Barta's bound for the Heisenberg model on a ring of 10 with a dangling site on each vertex

For 20 spins 1/2, H = Σ Sᵢ·Sⱼ over 20 bonds: the path 1–2–…–10, 1–10, 1–11, 2–12, 3–13, 4–14, 5–15, 6–16, 7–17, 8–18, 9–19, 10–20. Bound the lowest energy E with total Sᶻ = 0, and the step from E to the lowest energy with Sᶻ = 1.

Bounds are rounded outwards (lower ones down, upper ones up) unless marked “about”. Errors and the step's range come from the printed bounds.

Rotating the sublattice {1,3,5,7,9,12,14,16,18,20} by π about z (Marshall) makes every exchange element −1/2, so E ≥ min Hψ/ψ for any ψ > 0 on the 184,756 configurations with 10 spins down. By Lieb–Mattis the ground state has spin (10 − 10)/2 = 0, so E is its energy. If a counts antiparallel bonds, ψ = 1 has Hψ/ψ = 5 − a. As a is at most 20 and averages 20×2×10×10/(20×19) = 200/19, −15 ≤ E ≤ −5.526.

Take ψ = tᵃ with t = 1.33. Exchanging an antiparallel bond's spins adds −½t^(the change in a) to the diagonal energy. The worst configuration at each a:
a | configurations | down spins of the worst | Hψ/ψ
20 | 2 | {2,4,6,8,10,11,13,15,17,19} | −5 − ½(10t⁻² + 10t⁻⁴) ≥ −9.425
18 | 140 | {3,5,7,9,10,11,12,14,16,18} | −4 − ½(5 + 8t⁻² + 5t⁻⁴) ≥ −9.561
16 | 2820 | {3,4,7,9,10,11,12,15,16,18} | −3 − ½(11 + 4t⁻² + t⁻⁴) ≥ −9.791
14 | 19,020 | {3,4,7…12,15,16} | −2 − ½(2t² + 12) ≥ −9.769
12 | 53,680 | {3…12} | −1 − ½(6t² + 6) ≥ −9.307
10 | 65,924 | {1…10} | −½(10t²) ≥ −8.845
8 | 34,860 | {1,4…11,14} | 1 − ½(2t⁴ + 6t²) ≥ −7.436
6 | 7670 | {1,2,5,6,7,8,11,12,15,18} | 2 − ½(4t⁴ + 2t²) ≥ −6.027
4 | 630 | {1,2,3,6,7,11,12,13,16,17} | 3 − ½(4t⁴) ≥ −3.259
2 | 10 | {1…5,11…15} | 4 − ½(2t⁴) ≥ 0.870
So E ≥ −9.791. Raising t worsens the row a = 14, and lowering it a = 16. Numerically, those values of a hold 26% and 41% of the true state's weight.

For comparison, H is the sum of the stars of 1 and 3 bonds around {1,3,5,7,9,12,14,16,18,20}, with the minima −(1 + 2)/4 and −(3 + 2)/4, so E ≥ −5×0.75 − 5×1.25 = −10.

The eigenvector certifies −8.59496 ≤ E ≤ −8.59495. Barta's and Rayleigh's bounds, each optimized, with parameters counted after symmetry and errors relative to that upper end:
  tᵃ (1 parameter, 0.3 s): −9.781 (14%) and −7.722 (10%)
  a factor per bond (2 parameters, 0.3 s): −9.008 (4.8%) and −8.200 (4.6%)
  + pairs at distance 2 (4 parameters, 0.4 s): −8.938 (4.0%) and −8.256 (3.9%)
  + all pairs (14 parameters, 0.8 s): −8.790 (2.3%) and −8.553 (0.49%)
Rayleigh's best t is about 1.604, and at its unrounded value Barta's bound is about −13.8.

With 9 spins down, such functions give [−8.578, −8.083]. So by them alone the singlet–triplet gap lies between −8.578 + 8.553 = −0.025 and −8.083 + 8.79 = 0.707, which doesn't even show its sign. That sector's eigenvector certifies [−8.17201, −8.17200], and the two eigenvectors narrow the difference to [0.42294, 0.42296].